Bounds on the magnetization curve of the spin-1/2 Heisenberg antiferromagnet on a bond-depleted square lattice, J = (1, 1, 1)

Spins 1/2 sit on an infinite square lattice with 1/9 of its bonds removed. Its 2D cell has nine sites (A1 to A4, B, C1 to C4), and A3(1,0) is A3 shifted by (1,0) cells. Each cell's 16 bonds form three symmetry classes:
class 1, J₁ = 1: A1–A2, A1–A3(1,0), A2–A4(1,0), A3–A4 (making squares)
class 2, J₂ = 1: A1–C1, A1–C2, A2–C2(0,1), A2–C3, A3–C1, A3–C4, A4–C3, A4–C4(0,1) (making octagons)
class 3, J₃ = 1: B–C1, B–C2, B–C3(0,−1), B–C4 (making four-arm stars)
H = Σ J Sᵢ·Sⱼ − h Σ Sᶻᵢ counts each bond once, with ħ = 1. Bound the ground-state energy per site e at every h ≥ 0, and the field h* at which all spins become polarized.

Decimal bounds and ranges are rounded outwards (lower ends down, upper ends up). Gaps and the trial energy's size come from the rounded bounds.

Let c₁, c₂, c₃ be the mean of ⟨S·S⟩ over each class, and m that of ⟨Sᶻ⟩, which by site letter is m = (4/9)m(A) + (1/9)m(B) + (4/9)m(C). Then e = (4/9)c₁ + (8/9)c₂ + (4/9)c₃ − hm. A piece with total spin T has Tᶻ ≤ T, so any rising line under its levels, plotted against T, is an operator inequality in Tᶻ. Averaged over the piece's symmetry copies, it holds for these means in any state. S₁, S₂, … are a piece's spins as listed, and a sum of spins shares its letter with its quantum number.

The bond A1–A2 has levels −3/4, 1/4 at T = 0, 1, so c₁ ≥ max[−3/4, 2m(A) − 3/4].
The bond A1–C1 likewise gives c₂ ≥ max[−3/4, m(A) + m(C) − 3/4].
The bond B–C1 likewise gives c₃ ≥ max[−3/4, m(B) + m(C) − 3/4].
(a) On the four-arm star {A1, A2, C1, C2, A3(1,0)}, K = S₂+S₃+S₄+S₅ and T = S₁+K give S₁·K = (1/2)T(T+1) − (1/2)K(K+1) − 3/8. Its lowest level for each T is −1, −3/2, 1 at T = 1/2, 3/2, 5/2, and Tᶻ averages to 3m(A) + 2m(C). So
  2c₁ + 2c₂ ≥ max[−3/2, (15/2)m(A) + 5m(C) − 21/4].
(b) The four-arm star {B, C1, C2, C4, C3(0,−1)} has the levels of (a), and Tᶻ averages to m(B) + 4m(C). So
  4c₃ ≥ max[−3/2, (5/2)m(B) + 10m(C) − 21/4].
(c) On the two-arm star {A1, C1, C2}, K = S₂+S₃ and T = S₁+K give S₁·K = (1/2)T(T+1) − (1/2)K(K+1) − 3/8. Its lowest level for each T is −1, 1/2 at T = 1/2, 3/2, and Tᶻ averages to m(A) + 2m(C). So
  2c₂ ≥ max[−1, (3/2)m(A) + 3m(C) − 7/4].
(d) On the square {A1, B, C1, C2} (opposite corners first), K = S₁+S₂, L = S₃+S₄ and T = K+L give K·L = (1/2)T(T+1) − (1/2)L(L+1) − (1/2)K(K+1). Its lowest level for each T is −2, −1, 1 at T = 0, 1, 2, and Tᶻ averages to m(A) + m(B) + 2m(C). So
  2c₂ + 2c₃ ≥ max[−2, m(A) + m(B) + 2m(C) − 2, 2m(A) + 2m(B) + 4m(C) − 3].

Minimizing e under these, with c₁ ≤ 1/4, c₂ ≤ 1/4, c₃ ≤ 1/4, |m(A)| ≤ 1/2, |m(B)| ≤ 1/2 and |m(C)| ≤ 1/2, gives a broken line:
h | optimal c₁, c₂, c₃ | optimal m(A), m(B), m(C) | e ≥
0 to 8/7 | −1/4, −1/2, −3/8 | 1/4, 0, 0 | −13/18 − (1/9)h
8/7 to 12/7 | −13/28, −2/7, −3/8 | 1/7, −3/28, 9/28 | −79/126 − (7/36)h
12/7 to 59/29 | −7/13, −11/52, −3/8 | 11/104, −3/52, 81/208 | −139/234 − (25/117)h
59/29 to 14/5 | −79/148, −8/37, −12/37 | 4/37, 3/74, 57/148 | −191/333 − (149/666)h
14/5 to 7/2 | −13/28, −2/7, −3/14 | 1/7, 3/14, 9/28 | −5/9 − (29/126)h
7/2 to 15/4 | −1/4, −1/8, −3/8 | 1/4, 0, 3/8 | −7/18 − (5/18)h
above 15/4 | 1/4, 1/4, 1/4 | 1/2, 1/2, 1/2 | 4/9 − (1/2)h
As e is concave in h, and its slope is at least −1/2, only the corners need proof, each by a positive combination of the inequalities. For example:
  h = 0: e = (4/9)(c₁ + c₂) + (4/9)c₃ + (4/9)c₂ ≥ −1/3 − 1/6 − 2/9 = −13/18
  h = 59/29: e = (64/261)(c₁ − 2m(A)) + (52/261)(c₁ + c₂) + (1/261)(8c₃ − 5m(B) − 20m(C)) + (2/29)(4c₂ − 3m(A) − 6m(C)) + (6/29)(2c₂ + 2c₃ − m(A) − m(B) − 2m(C)) ≥ −16/87 − 13/87 − 7/174 − 7/29 − 12/29 = −179/174
  h = 15/4: e = (4/9)(c₁ − 2m(A)) + (4/9)(c₂ − m(A) − m(C)) + (10/27)(c₃ − m(B) − m(C)) + (1/108)(8c₃ − 5m(B) − 20m(C)) + (1/9)(4c₂ − 3m(A) − 6m(C)) ≥ −1/3 − 1/3 − 5/18 − 7/72 − 7/18 = −103/72

Trial states give upper bounds. In the cone state the spins have azimuth 0° at A1, 180° at A2, 0° at A3, 180° at A4, 0° at B, 180° at C1, 180° at C2, 0° at C3, 180° at C4, advancing by 180° and 180° per cell along the axes, and one polar angle θ. So e ≤ −(4/9) sin²θ + (4/9) cos²θ − (1/2)h cos θ, which is least at cos θ = (9/32)h, up to 1.
State 1 has all spins up: c₁ = 1/4, c₂ = 1/4, c₃ = 1/4 and m = 1/2, so e ≤ 4/9 − (1/2)h.

The pieces are added one at a time below. Gaps are relative to 0.444, the size of the trial energy at h = 0. The last column is what the inequalities allow once e is at most the trial energy, before that is rounded.
h | e ≥ from bonds | with (a) | with (b) | with (c) | with (d) | e ≤ | gap | m over its saturated value
0 | −1.334 | −1.000 | −0.834 | −0.723 | −0.723 | −0.444 (cone) | 63% | ≤ 0.53
1 | −1.334 | −1.042 | −0.889 | −0.875 | −0.834 | −0.514 (cone) | 72% | ≤ 0.67
2 | −1.334 | −1.149 | −1.056 | −1.052 | −1.022 | −0.725 (cone) | 67% | ≤ 0.81
3 | −1.389 | −1.352 | −1.278 | −1.264 | −1.247 | −1.077 (cone) | 38% | 0.24 to 0.95

Above h = 15/4 the lower bound equals the polarized state's energy, so h* ≤ 15/4. The cone is lower than that state up to h = 32/9. Small tilts εu, with u = 6, −6, 6, −6, 5, −4, −4, 4, −4 on A1, A2, A3, A4, B, C1, C2, C3, C4 and reversed with each step along the first or second axis, do better. As Σ(uᵢ − uⱼ)² is 576, 800 and 324 by class, they change a cell's energy by ε²/2 times hΣSᵢuᵢ² − ΣJSᵢSⱼ(uᵢ − uⱼ)² = (233/2)h − 425, which is negative for h < 850/233. So 3.648 ≤ h* ≤ 3.750.